Bazley's bounds for two electrons on a 4-sphere

Two electrons on the surface of a 4-sphere in ℝ⁵ have H = −½(∇₁² + ∇₂²) + V, with V = 20/r along the chord r, for unit radius. For a radius of 20 bohr the energy is E/400 hartree. E is the second level of symmetry ¹P°, whose states are functions of r times z₁ + z₂.

Bounds are rounded outwards (lower ones down, upper ones up). Gaps and other percentages come from the printed numbers.

Write the state as f(r) times the free state with orbital momenta 0 and 1. On f, H = 2 + K + V, and means ⟨…⟩ have the weight r³(4 − r²)² on [0, 2]. Here Krᵏ = ¼k(k + 8) rᵏ − k(k + 2) rᵏ⁻², so Kr² = −8 + 5r² and Kr⁴ = −24r² + 12r⁴. ⟨Krᵏ⟩ = 0 and ⟨r⟩ = 128/105 give ⟨r⁻¹⟩ = 32/35, ⟨r²⟩ = 8/5, ⟨r³⟩ = 512/231, ⟨r⁴⟩ = 16/5, ⟨r⁵⟩ = 2048/429, ⟨r⁶⟩ = 256/35, ⟨r⁷⟩ = 8192/715, ⟨r⁸⟩ = 128/7 and ⟨r⁹⟩ = 32768/1105.

K has eigenfunctions f₀ = 1, f₁ = 1 − (5/8)r² and f₂ = 1 − (3/2)r² + (7/16)r⁴, at 0, 5 and 12, and ⟨f₁²⟩ = ⟨1 − (5/4)r² + (25/64)r⁴⟩ = 1 − 2 + 5/4 = 1/4 and ⟨f₂²⟩ = ⟨1 − 3r² + (25/8)r⁴ − (21/16)r⁶ + (49/256)r⁸⟩ = 1 − 24/5 + 10 − 48/5 + 7/2 = 1/10. If P projects on the first n, Schwarz's inequality gives Bazley's V ≥ P(PV⁻¹P)⁻¹P. K plus this smaller operator is an n × n matrix with all other levels untouched, so its levels are lower bounds. V⁻¹ = r/20 needs
⟨f₀|r|f₀⟩ = ⟨r⟩ = 128/105
⟨f₀|r|f₁⟩ = ⟨r − (5/8)r³⟩ = 128/105 − 320/231 = −64/385
⟨f₁|r|f₁⟩ = ⟨r − (5/4)r³ + (25/64)r⁵⟩ = 128/105 − 640/231 + 800/429 = 224/715
⟨f₀|r|f₂⟩ = ⟨r − (3/2)r³ + (7/16)r⁵⟩ = 128/105 − 256/77 + 896/429 = −256/15015
⟨f₁|r|f₂⟩ = ⟨r − (17/8)r³ + (11/8)r⁵ − (35/128)r⁷⟩ = 128/105 − 1088/231 + 256/39 − 448/143 = −128/2145
⟨f₂|r|f₂⟩ = ⟨r − 3r³ + (25/8)r⁵ − (21/16)r⁷ + (49/256)r⁹⟩ = 128/105 − 512/77 + 6400/429 − 10752/715 + 6272/1105 = 1536/12155.
Normalized, V⁻¹ ≈ [[0.06095, −0.01662, −0.002696], [−0.01662, 0.06266, −0.01887], [−0.002696, −0.01887, 0.06318]], which is inverted before rounding.
For n = 2, inverting and adding K gives [[17.6859, 4.6922], [4.6922, 22.2047]], with second eigenvalue 19.9453 + √(2.2594² + 4.6922²) ≈ 25.153. Merging all its eigenvalues, 14.737 and 25.153, with the untouched 12, 21, … leaves E − 2 ≥ 14.737.
For n = 3, inverting and adding K gives [[18.015, 5.506, 2.413], [5.506, 24.220, 5.975], [2.413, 5.975, 29.714]], with second eigenvalue 22.147. Merging all its eigenvalues, 14.724, 22.147 and 35.078, with the untouched 21, 32, … leaves E − 2 ≥ 21.000.

From above, ⟨1/r − (5/8)r⟩ = 32/35 − 16/21 = 16/105 and ⟨1/r − (5/4)r + (25/64)r³⟩ = 32/35 − 32/21 + 200/231 = 296/1155 give the Ritz matrix [[18.286, 6.095], [6.095, 25.502]], with second eigenvalue 21.894 + √(3.608² + 6.095²) ≈ 28.977. Here are the bounds on E − 2, with gaps relative to V's shift of this level, about 17.1.
n | lower | upper | gap
2 | 14.737 | 28.978 | 83%
3 | 21.000 | 22.267 | 7.4%
4 | 22.13860 | 22.13890 | 0.0018%
8 | 22.138691 | 22.138769 | 0.00046%
16 | 22.138724 | 22.138738 | 8.2×10⁻⁵%
32 | 22.1387330 | 22.1387347 | 9.9×10⁻⁶%
The last step divides the gap by (8.2×10⁻⁵)/(9.9×10⁻⁶) ≈ 8.3 ≈ 2^3.1, and 83% of the rest is the lower bound's, measured from the middle of the final enclosure. Even functions miss the cusp f′(0)/f(0) = 20/3. Inner projections and Rayleigh–Ritz on 8 powers of r, odd ones included (40 ms), give 22.13873440877 ≤ E − 2 ≤ 22.13873440879. Altogether 24.13873440877 ≤ E ≤ 24.13873440879.